Rydberg blockade on a 19-site patch of the square lattice, at detuning Δ = 0.5

19 atoms sit on a square grid of spacing 1 (dots are empty):
  .  .  .  1  .  .
  .  2  3  4  5  .
  .  6  7  8  9 10
 11 12 13 14 15  .
  . 16 17 18  .  .
  .  . 19  .  .  .
A radius of 1.6 blockades 51 pairs. No such pair may be doubly excited. In units of half the Rabi frequency, H = −Σ σˣᵢ − Δk on the allowed configurations, where k counts excited atoms and Δ = 0.5. Bound the lowest energy E₀.

Bounds, including those on Hψ/ψ, ⟨k⟩ and the cliques' levels, are rounded outwards (lower ones down, upper ones up). Widths come from the printed bounds.

Keeping the blockade only inside the cliques {1,4,5}, {2,3,6,7}, {8,13,14}, {9,10,15}, {11,12,16}, {17,18,19} enlarges the space, which can only lower the energy. Each clique is then a superatom whose drive grows as √size, with lowest level −(0.5 + √(0.25 + 4×4))/2 > −2.266 and −(0.5 + √(0.25 + 4×3))/2 = −2, so E₀ ≥ −2.266 − 5×2 = −12.266.

Off-diagonal elements are ≤ 0, so E₀ ≥ min Hψ/ψ for any ψ > 0 (Barta). The N(k) configurations with k excitations leave at most F(k) atoms free to be excited. Take ψ = 0.65ᵏ. Then Hψ/ψ (last column) is lowest for an excited set that leaves the most free:
k | N | such a set | its free atoms | F | −k/0.65 − 0.5k − 0.65F ≥
0 | 1 | {} | {1…19} | 19 | −12.35
1 | 19 | {1} | {2,6…19} | 15 | −11.79
2 | 120 | {1,2} | {8…19} | 12 | −11.88
3 | 311 | {1,2,10} | {8,11,12,13,14,16,17,18,19} | 9 | −11.97
4 | 331 | {1,2,8,10} | {11,12,16,17,18,19} | 6 | −12.06
5 | 133 | {1,2,8,10,11} | {17,18,19} | 3 | −12.15
6 | 18 | {1,2,8,10,11,17} | {} | 0 | −12.24
So this ψ gives E₀ ≥ −12.35. From above, ψ = 0.6ᵏ weights the rows by N×0.36ᵏ ≈ 1, 6.84, 15.6, 14.5, 5.56, 0.804, 0.0392. The unrounded weights give ⟨k⟩ ≥ 2.4369, so E₀ ≤ −(0.5 + 2/0.6)⟨k⟩ ≤ −9.34.

Now let ψ be any function of k. Barta gives E₀ ≥ −12.01 if every ratio r(k) = ψ(k+1)/ψ(k) has F(k)r(k) ≤ 12.01 − 0.5k − k/r(k−1). Rounding each down:
  r(0) = 12.01/19 → 0.632
  r(1) = (12.01 − 0.5 − 1/0.632)/15 → 0.661
  r(2) = (12.01 − 1 − 2/0.661)/12 → 0.665
  r(3) = (12.01 − 1.5 − 3/0.665)/9 → 0.666
  r(4) = (12.01 − 2 − 4/0.666)/6 → 0.667
  r(5) = (12.01 − 2.5 − 5/0.667)/3 → 0.671
and finally 12.01 − 3 − 6/0.671 ≈ 0.068 ≥ 0. This is a tridiagonal eigenproblem with squared off-diagonals (k+1)F(k) = 19, 30, 36, 36, 30, 18. Rayleigh's upper bound replaces F(k) by its mean (k+1)N(k+1)/N(k), giving 19, 2²×120/19 ≈ 25.3, 3²×311/120 ≈ 23.3, 4²×331/311 ≈ 17.0, 5²×133/331 ≈ 10.0, 6²×18/133 ≈ 4.87.

Or each excited atom brings its own factor:
atoms | neighbours | factor | true occupation ≈
1, 11 | 1: {3,4,5} | 0.79 | 0.36
2 | 2: {3,6,7} | 0.66 | 0.44
10, 19 | 10: {5,9,15} | 0.87 | 0.35
5, 16 | 5: {1,4,8,9,10} | 0.6 | 0.06
15, 18 | 15: {8,9,10,14,18} | 0.6 | 0.10
3, 6 | 3: {1,2,4,6,7,8} | 0.6 | 0.04
4, 12 | 4: {1,3,5,7,8,9} | 0.58 | 0.10
9, 17 | 9: {4,5,8,10,14,15} | 0.46 | 0.06
14 | 14: {7,8,9,13,15,17,18} | 0.58 | 0.11
7 | 7: {2,3,4,6,8,12,13,14} | 0.4 | 0.03
8, 13 | 8: {3,4,5,7,9,13,14,15} | 0.64 | 0.13
Of the 933 configurations, none is worse than the first of these three:
  {2,4,10,12,14,19} excited, none free: −3 − 1/0.66 − 3/0.58 − 2/0.87 ≥ −11.987
  {1,6,8,10,16,18} excited, none free: −3 − 1/0.79 − 3/0.6 − 1/0.64 − 1/0.87 ≥ −11.978
  {1,2,8,10,11,17} excited, none free: −3 − 2/0.79 − 1/0.66 − 1/0.64 − 1/0.87 − 1/0.46 ≥ −11.933
So E₀ ≥ −11.987, against −12.35 with one factor.

Barta's and Rayleigh's bounds, each optimized separately, with parameters counted after symmetry and widths relative to the 6.8412 that driving provably gains below −3:
  ψ(k), from the two tridiagonal eigenvalues (6 parameters): [−12.0042, −9.3966], 38%
  a factor per excited atom (11 parameters): [−11.9455, −9.7670], 32%
  × a function of k (16 parameters): [−10.9228, −9.7821], 17%
  × a factor per free atom (26 parameters): [−10.1719, −9.8336], 4.9%
  × pair factors at distance 2 in the blockade graph (57 parameters, 0.1 s): [−10.0059, −9.8361], 2.5%
  eigenvector (all 933 configurations): [−9.8413, −9.8412]

Elsewhere ψ(k) gives [−3.98, −3.67] at Δ = −4, [−10.41, −8.25] at Δ = 0, [−18.01, −14.60] at Δ = 2 and [−120.90, −120.24] at Δ = 20. For large Δ the ends approach −6Δ − 18/Δ and −6Δ − 4.87/Δ.